Hydrogen in a lens-shaped cavity

Hard paraboloids keep an electron to r + z < 2 and r − z < 3, with H = −½∇² − 1/r, in atomic units. Enclose E, the lowest level with L_z = 1, in the 3D continuum.

Bounds are rounded outwards (lower ones down, upper ones up), as are the least and greatest ratios before they are added. Gaps come from the printed numbers.

The cavity runs from z = −1.5 to 1, so the free atom gives E ≥ −0.125. The ball of radius 1 about the nucleus fits inside, so a local-energy bound in it gives E ≤ 8.224. The ball of radius 2.5 contains the cavity, so a local-energy bound in it gives E ≥ 0.8519.

With ξ = r + z, η = r − z and ψ = (x + iy) f(ξ)g(η), r(H − ε)ψ/ψ = α(ξ) + β(η) − 1, where
  αf = −ξf″ − 2f′ − ½εξf,
  βg = −ηg″ − 2g′ − ½εηg.
For positive f and g that vanish at the wall, min α + min β ≥ 1 proves E ≥ ε, and max α + max β ≤ 1 proves E ≤ ε, since (H − ε)ψ/ψ then has one sign (Barta). Put ξ = 2t in f and η = 3t in g, with derivatives in t from now on. When a quotient's numerator and denominator are expanded in t^j(1 − t)^(n − j), it is a weighted mean of the ratios of their coefficients.

At ε = 2.2:
  αf = −½t f″ − f′ − 2.2t f, and a finite α needs f″(1) = −2f′(1),
  f = (1 − t)(20 − t − 10t² + 3t³) = 20 − 21t − 9t² + 13t³ − 3t⁴,
  α = (21 + 4t − 27.8t² + 22t³ − 6.6t⁴)/(20 − t − 10t² + 3t³),
  with ratios 21/20 ≈ 1.0500, 88/79 ≈ 1.1139, 110.2/107 ≈ 1.0299, 62.4/60 ≈ 1.0400, 12.6/12 ≈ 1.0500.
  3βg = −t g″ − 2g′ − 9.9t g, and a finite β needs g″(1) = −2g′(1),
  g = (1 − t)(9 + 9t − 6t² − 5t³ + 3t⁵ − t⁶) = 9 − 15t² + t³ + 5t⁴ + 3t⁵ − 4t⁶ + t⁷,
  β = (0.9t − 11.1t² + 37.4t³ − 62.5t⁴ + 56t⁵ − 29.7t⁶ + 9.9t⁷)/[3(9 + 9t − 6t² − 5t³ + 3t⁵ − t⁶)],
  with ratios 0/27 ≈ 0.0000, 0.9/216 ≈ 0.0042, −5.7/711 ≈ −0.0080, −4.6/1245 ≈ −0.0037, −5.9/1245 ≈ −0.0047, −4.6/711 ≈ −0.0065, −5.7/216 ≈ −0.0264, 0.9/27 ≈ 0.0333.
Since 1.029 − 0.027 > 1, E ≥ 2.2.

At ε = 2.4:
  αf = −½t f″ − f′ − 2.4t f,
  f = (1 − t)(11 + t − 7t² + 2t³) = 11 − 10t − 8t² + 9t³ − 2t⁴,
  α = (10 + 7.6t − 22.4t² + 16.8t³ − 4.8t⁴)/(11 + t − 7t² + 2t³),
  with ratios 10/11 ≈ 0.9091, 47.6/45 ≈ 1.0578, 60.4/62 ≈ 0.9742, 34.8/35 ≈ 0.9943, 7.2/7 ≈ 1.0286.
  3βg = −t g″ − 2g′ − 10.8t g,
  g = (1 − t)(10 + 12t − 5t² − 11t³ + 5t⁴) = 10 + 2t − 17t² − 6t³ + 16t⁴ − 5t⁵,
  β = (−4 − 10t + 40.4t² − 96t³ + 118.8t⁴ − 54t⁵)/[3(10 + 12t − 5t² − 11t³ + 5t⁴)],
  with ratios −4/30 ≈ −0.1333, −30/186 ≈ −0.1613, −39.6/429 ≈ −0.0923, −74.8/438 ≈ −0.1708, −12/198 ≈ −0.0606, −4.8/33 ≈ −0.1455.
Since 1.058 − 0.060 < 1, E ≤ 2.4.

Polynomials fitted to flatten α and β do better, and are checked exactly. Numerical solutions guide the fits and each ε. The ranges are taken at ε ≈ E, and gaps are relative to the rise 2.39 above the free level. Degree 2 gave no enclosure.
degree | range of α | range of β | lower | upper | relative gap | seconds
3 | 0.44 | 0.54 | 1.9 | 3.2 | 0.54 | 0.1
4 | 0.026 | 0.20 | 2.12 | 2.39 | 0.11 | 0.1
6 | 2.5e-4 | 0.0047 | 2.2582 | 2.2634 | 0.0022 | 0.1
8 | 1.0e-6 | 5.4e-5 | 2.260922 | 2.260980 | 2.4e-5 | 0.2
11 | 5.4e-10 | 4.2e-9 | 2.2609511301 | 2.2609511352 | 2.1e-9 | 0.2
α and β approach the separation constants 1.042 and −0.042 (uncertified).

Varying the limit on r + z:
limit on r + z | lower | upper
1.4 | 3.42063 | 3.42064
1.8 | 2.56508 | 2.56509
2 | 2.26095 | 2.26096
2.8 | 1.47915 | 1.47916